Gap of a valence-bond solid of spin 3/2

An infinite chain repeats the sites A, B, of spins 3/2, 3/2. H = Σhᵢ has P(3) on AB and 2P(2) + 3P(3) on BA, where P(J) projects two neighbours on total spin J. Bound the bulk gap Δ.

All bounds are rounded outwards (lower ones down, upper ones up). The percentage width comes from the printed bounds, as does the percentage after “at least”, which is rounded down.

The ground state Ω has n = 1, 2 spin-½ singlets on AB, BA, which caps J at 2, 1, and is unique by the AKLT argument. With x = Sᵢ·Sᵢ₊₁:
AB: J = 0, 1, 2, 3 has x = −15/4, −11/4, −3/4, 9/4, so h = (4x + 15)(4x + 11)(4x + 3)/5760
BA: J = 0, 1, 2, 3 has x = −15/4, −11/4, −3/4, 9/4, so h = −(4x + 15)(4x + 11)(28x − 99)/5760

Upper bounds. The single mode ΣuᵢSᵢᶻΩ is orthogonal to Ω. Sᵢᶻ raises a bond's total spin J by at most 1, so the bond costs K|uᵢ − uᵢ₊₁|², with K the product of the top J's probability, the mean squared matrix element and the first penalty. Correlations are ⟨SᵢᶻSⱼᶻ⟩ = (Sᵢ+1)(Sⱼ+1)/3 times −n/(n+2) for each bond between.
bond | J: probability | squared element | K | −n/(n+2)
AB | 0: 1/6, 1: 5/12, 2: 5/12 | 2 → 3: 7/20 | 7/48 | −1/3
BA | 0: 3/8, 1: 5/8 | 1 → 2: 2/3 | 5/6 | −1/2
For uᵢ = (−1)ⁱ a cell has energy 47/12 and squared norm 25/3, so Δ ≤ 47/100. Optimizing a plane wave that alters Ω's matrix-product tensors on 1, 2, 3, 4 sites (7, 30, 94, 386 parameters, 0.7 s) gives Δ ≤ 0.326, 0.2943, 0.2929, 0.2926 at a phase per cell of 0. On 3 sites, waves with Sᶻ = 0, 1, 2 give 0.2929, 0.2929, 0.719.

On three sites the penalized spins of the two bonds overlap by 6j symbols. The lowest sectors of h₁ + h₂ with several states in which both bonds can be penalized:
sites | total spin | bond spins | overlaps | least nonzero level
ABA | 3/2 | 3 × 2,3 | [[√35/20,1/20]] | 400E³ − 2400E² + 4327E − 2184 = 0, E = 0.8450
ABA | 5/2 | 3 × 2,3 | [[√10/5,1/5]] | 25E³ − 150E² + 252E − 84 = 0, E = 0.4402
ABA | 7/2 | 3 × 2,3 | [[√3/2,1/2]] | 5/2
BAB has the same least levels as ABA.
Over all sectors, listed or not, the nonzero levels are at least 0.4402 on ABA and BAB. As H² ≥ Σ(hᵢ + hᵢ₊₁)² − Σhᵢ², and h² is at most its largest weight times h, H² ≥ γH holds with γ, set by BA, equal to 0.4402 + 0.4402 − 3, which is not positive.

A short certificate, checked exactly:
on ABAB, 0.5{h₁,h₂} + {h₁,h₃} + 0.5{h₂,h₃} + 0.2P₁(3) + 2P₂(2) + 5.4P₂(3) + 0.2P₃(3) ≥ 0
on BABA, 0.5{h₁,h₂} + {h₁,h₃} + 0.5{h₂,h₃} + 0.8P₁(2) + 1.5P₁(3) + 0.45P₂(3) + 0.9P₃(2) + 1.65P₃(3) ≥ 0
More distant products are ≥ 0, so adding the translates gives H² ≥ 0.15H, and Δ ≥ 0.15.

Lower bounds. Let εₘ be the least nonzero level of m consecutive terms with open ends. Terms more than 1 apart commute, so their products are ≥ 0, and ‖h‖ ≤ 3. Squaring the block and adding its translates, as Knabe did, then gives Δ ≥ (mεₘ − 3)/(m − 1), which no length below makes positive. Gosset and Mozgunov's weights j(m + 1 − j) on the terms give (28/27)(ε₆ − 9/28) at m = 6. More flexibly, a semidefinite program makes Σᵢⱼhᵢhⱼ/(m − |i − j|) − γΣhᵢ/m + Y⊗1 − 1⊗Y ≥ 0 on the block, where Y acts on the excited states of m − 1 terms, within each total spin. Over all translates Y cancels and only distant products are missing, so H² ≥ γH and Δ ≥ γ.
m | largest matrix | εₘ ≥ | its total spin and sites | Gosset–Mozgunov | unknowns in Y | γ | seconds
2 | 4 | 0.4402 | 5/2, ABA | none | 3 | fails (≈ −0.45) | 0.03
3 | 11 | 0.3968 | 1, BABA | none | 34 | 0.185 | 0.1
4 | 36 | 0.3592 | 5/2, ABABA | none | 371 | 0.2856 | 0.4
5 | 120 | 0.3490 | 3, ABABAB | none | 4316 | 0.2910 | 19
6 | 426 | 0.3334 | 5/2, ABABABA | 0.0124 | – | not run | 0.8

What mattered at m = 4. Each version of that inequality is limited by a worst block state (uncertified), whose products at distance 0, 1, … add up to about the best γ, in units of its energy. With Y = 0 it has 17, 33, 33, 17% of its energy on successive terms (averaged over degenerate states), whereas Y forces equal shares, on average over where the block starts.
version | % of its energy in the leading parts of h | products by distance | γ
Y = 0 | AB(3): 68, BA(2): 31, BA(3): 1 | 1.324, −1.354, 0.130, 0.001 | 0.100
no products beyond distance 1 | AB(3): 67, BA(2): 31, BA(3): 2 | 1.345, −1.357 | none
full | AB(3): 71, BA(2): 28, BA(3): 1 | 1.291, −1.140, 0.132, 0.003 | 0.2856

So 0.2910 ≤ Δ ≤ 0.2926, a width of 0.55% of the upper bound. The bound from the best explicit u above is too high by at least 60%.